A wire network of six cells at flux 1/4 per square

1 2 3 4
5 5 3 6

Equal digits mark the unit squares of one cell, and thin wires follow the cells' outlines. With f = 1/4 flux quanta per square, bound the lowest eigenvalue λ of (−i d/ds − a)², where a is the vector potential along a wire and junctions are Kirchhoff. In a superconductor, λ sets the Little–Parks shift of Tc.

Bounds are rounded outwards (lower ones down, upper ones up). Percentages come from the printed bounds.

From the picture's lower left corner, the junctions are at A(1, 2), B(2, 2), C(3, 2), D(0, 1), E(1, 1), F(2, 1), G(3, 1), H(4, 1), I(2, 0), J(3, 0). A ring of length P whose flux is δ from an integer costs at least (2πδ/P)². Share out each wire's kinetic energy among rings:

cells enclosed | wires | P | flux | level | share | share×level ≥
1 | AD AE DE | 4 | 1/4 | π²/64 | 2/5 | 0.061
2 | AB AE BF EF | 4 | 1/4 | π²/64 | 2/5 | 0.061
3 | BC BF CG FI GJ IJ | 6 | 1/2 | π²/36 | 2/5 | 0.109
4 | CG CH GH | 4 | 1/4 | π²/64 | 2/5 | 0.061
5 | DE DI EF FI | 6 | 1/2 | π²/36 | 2/5 | 0.109
6 | GH GJ HJ | 4 | 1/4 | π²/64 | 2/5 | 0.061
1, 2 | AB AD BF DE EF | 6 | 1/2 | π²/36 | 1/5 | 0.054
4, 6 | CG CH GJ HJ | 6 | 1/2 | π²/36 | 1/5 | 0.054

No wire's shares may exceed 1 in all, and each wire collects share×level from every ring through it. The phase θ is for later.

wire | cells beside it | ℓ | θ = 2πf∫x dy | share used | cost per probability
AB | 2 | 1 | 0 | 3/5 | 0.061 + 0.054 = 0.115
AD | 1 | 2 | 0 | 3/5 | 0.061 + 0.054 = 0.115
AE | 1, 2 | 1 | −π/2 | 4/5 | 0.061 + 0.061 = 0.122
BC | 3 | 1 | 0 | 2/5 | 0.109
BF | 2, 3 | 1 | −π | 1 | 0.061 + 0.109 + 0.054 = 0.224
CG | 3, 4 | 1 | −3π/2 | 1 | 0.109 + 0.061 + 0.054 = 0.224
CH | 4 | 2 | −2π | 3/5 | 0.061 + 0.054 = 0.115
DE | 1, 5 | 1 | 0 | 1 | 0.061 + 0.109 + 0.054 = 0.224
DI | 5 | 3 | 0 | 2/5 | 0.109
EF | 2, 5 | 1 | 0 | 1 | 0.061 + 0.109 + 0.054 = 0.224
FI | 3, 5 | 1 | −π | 4/5 | 0.109 + 0.109 = 0.218
GH | 4, 6 | 1 | 0 | 4/5 | 0.061 + 0.061 = 0.122
GJ | 3, 6 | 1 | −3π/2 | 1 | 0.109 + 0.061 + 0.054 = 0.224
HJ | 6 | 2 | −2π | 3/5 | 0.061 + 0.054 = 0.115
IJ | 3 | 1 | 0 | 2/5 | 0.109

The cheapest wire bounds the whole, so λ ≥ 0.109, set by BC, DI and IJ. From above, London's trial state has constant modulus. If its phase winds (0, 0, 1, 0, 1, 0) times around the cells, its loop currents 2πj obey Kirchhoff's equations, with lengths as resistances and winding − flux as the source:

4j₁ − j₂ − j₅ = −1/4
−j₁ + 4j₂ − j₃ − j₅ = −1/4
−j₂ + 6j₃ − j₄ − j₅ − j₆ = 1 − 1/2
−j₃ + 4j₄ − j₆ = −1/4
−j₁ − j₂ − j₃ + 6j₅ = 1 − 1/2
−j₃ − j₄ + 4j₆ = −1/4

Thus j ≈ (−0.05194, −0.03785, 0.07042, −0.05986, 0.08011, −0.05986), and Σj×(right side) ≈ 0.12764. Times 4π², over the total length 20, this gives λ ≤ 0.2520. The windings (0, 0, 1, 0, 0, 0) give the next-lowest value, 0.3319.

Solving on each wire gives an exact count. The levels below k² number Σ⌊kℓ/π⌋ plus the negative pivots of the Hermitian matrix with diagonal Σ cot kℓ and off-diagonals −Σexp(iθ)/sin kℓ.

Here every kℓ is below π, so only the pivots count.

k | pivots, A to J | count
0.4816 | 4.52, 4.71, 3.53, 2.32, 2.17, 2.62, 4.16, 1.49, 1.59, 0.0036 | 0
0.4817 | 4.52, 4.71, 3.53, 2.31, 2.17, 2.62, 4.16, 1.49, 1.59, −0.00064 | 1

The count gives 0.231938 ≤ λ ≤ 0.232035. The rings reach 47% of that upper bound, and London's exceeds it by 8.6%.

The three methods at this and other fields:

flux f | rings' bound, best shares | λ | London's bound | windings
1/16 | 0.0240 | 0.0419 to 0.0420 | 0.0425 | (0, 0, 0, 0, 0, 0)
1/8 | 0.0683 | 0.146 to 0.147 | 0.170 | (0, 0, 0, 0, 0, 0)
3/16 | 0.0938 | 0.191 to 0.192 | 0.226 | (0, 0, 1, 0, 0, 0)
1/4 | 0.114 | 0.231938 to 0.232035 | 0.252 | (0, 0, 1, 0, 1, 0)
3/8 | 0.106 | 0.263 to 0.264 | 0.377 | (0, 0, 1, 0, 1, 0)
1/2 | 0.120 | 0.217 to 0.218 | 0.399 | (0, 1, 1, 0, 1, 1)